Free energy of a spin-1 Heisenberg cluster of seven sites

Quantum spins a, b, c, d, e, f, g of size 1 have H = ΣJ S·S′ = a·d + a·e + a·f + a·g + b·c + b·d + b·f + c·e + c·g + e·g. With ħ and Boltzmann's constant 1, bound F = −T ln Z at T = 3.

Bounds are rounded outwards (lower ones down, upper ones up), and the gaps between them come from the printed numbers.

There are 3⁷ = 2187 states. With X = S(S + 1) = 2, the means mₙ of Hⁿ over them are m₁ = 0, m₂ = ΣJ²XX′/3 = (10×2²)/3 = 40/3 and, with two triangles, aeg and ceg, m₃ = (2/3)ΣΠ(JX) − ΣJ³XX′/6 = (2/3)(2×8) − 40/6 = 4. Exact integer traces give the next ones as 4400/9, 13420/27, 80848/3, 4344676/81.

Adding angular momenta, a·(d + e + f + g) ≥ −5, b·(c + d + f) ≥ −4 and (c·e + c·g + e·g) ≥ −3, so H ≥ −12. Parallel spins give the ceiling 10.

Z/2187 is the mean over the spectrum of φ(x) = exp(−(1/3)x), whose derivatives alternate in sign. A Gauss, Radau or Lobatto rule replaces the spectrum by a few weighted nodes with the same first K moments. It fixes none, one or both of those two ends as nodes, and the others are the roots of an orthogonal polynomial. By Hermite's remainder it overestimates Z if it has a node at −12, and otherwise underestimates it.
K = 2: Radau gives (5/59) φ(−12) + (54/59) φ(10/9) ≈ 4.627 + 0.632, so F ≥ −28.051.
   Radau gives (15/17) φ(−4/3) + (2/17) φ(10) ≈ 1.376 + 0.004, so F ≤ −24.037.
K = 3: Lobatto gives 0.040587 φ(−12) + 0.88526 φ(−23/80) + 0.074156 φ(10) ≈ 2.216 + 0.974 + 0.003, so F ≥ −26.554.
   Gauss, from the roots of 30x² − 9x − 400, gives 0.5205 φ((9 − √48081)/60) + 0.4795 φ((9 + √48081)/60) ≈ 1.674 + 0.135, so F ≤ −24.849.
K = 4: Radau, from the roots of 159x² − 378x − 1753, gives 0.014292 φ(−12) + 0.6347 φ(−2.338) + 0.35105 φ(4.715) ≈ 0.780 + 1.384 + 0.073, so F ≥ −25.487.
   Radau, from the roots of 3765x² + 9330x − 36254, gives 0.35260 φ(−4.5804) + 0.6152 φ(2.102) + 0.03217 φ(10) ≈ 1.6232 + 0.3053 + 0.0011, so F ≤ −25.042.
K = 5: Lobatto, from the roots of 590919x² + 365942x − 6005879, gives 0.006991 φ(−12) + 0.4618 φ(−3.513) + 0.5074 φ(2.893) + 0.02381 φ(10) ≈ 0.382 + 1.489 + 0.193 + 0.001, so F ≥ −25.247.
   Gauss, from the roots of x³ − 0.95846x² − 36.379x + 8.7795, gives 0.20682 φ(−5.6973) + 0.6332 φ(0.2402) + 0.1600 φ(6.416) ≈ 1.3815 + 0.5845 + 0.0188, so F ≤ −25.127.
K = 6: Radau, from the roots of x³ − 3.6185x² − 30.055x + 38.106, gives 0.003318 φ(−12) + 0.30473 φ(−4.6365) + 0.5823 φ(1.158) + 0.1097 φ(7.097) ≈ 0.1812 + 1.4293 + 0.3958 + 0.0103, so F ≥ −25.176.
   Radau, from the roots of x³ + 3.32981x² − 25.7524x − 32.5132, gives 0.12676 φ(−6.5162) + 0.55534 φ(−1.1505) + 0.3027 φ(4.337) + 0.01523 φ(10) ≈ 1.1125 + 0.8149 + 0.0713 + 0.0005, so F ≤ −25.149.

Twenty traces took 3 s. Gaps are relative to −T ln 2187 − F, which is 2.09 at the last row's midpoint, and K = 11 is skipped.
K | F ≥ | F ≤ | gap
6 | −25.176 | −25.149 | 1.3%
7 | −25.1596 | −25.1545 | 0.24%
8 | −25.15669 | −25.15575 | 0.045%
9 | −25.15610 | −25.15595 | 0.0072%
10 | −25.156016 | −25.155993 | 0.0011%
12 | −25.15599919 | −25.15599882 | 1.8×10⁻⁵%
For the lower bound at K = 6, the bond-by-bond floor −20 gives −25.229, and the floor −9.36 from a certified diagonalization gives −25.165.

The susceptibility has χT = tr M²e^(−H/T)/Z, with M = ΣSᶻ. The same rules bound that trace, on the spectrum weighted by M², and it is divided by the opposite bound on Z. The mean of M² over all states is ΣX/3 = 14/3, that of M²H is (2/9)ΣJXX′ = 80/9, and higher powers of H give 2200/27, 10616/27, 307192/81, 2072840/81. With K = 12:
T | F ≥ | F ≤ | χT ≥ | χT ≤
12 | −92.834 | −92.833 | 3.990 | 3.991
6 | −47.227 | −47.226 | 3.434 | 3.435
3 | −25.156 | −25.155 | 2.612 | 2.613
3/2 | −15.263 | −15.262 | 1.721 | 1.723
3/4 | −11.55 | −11.46 | 0.97 | 1.36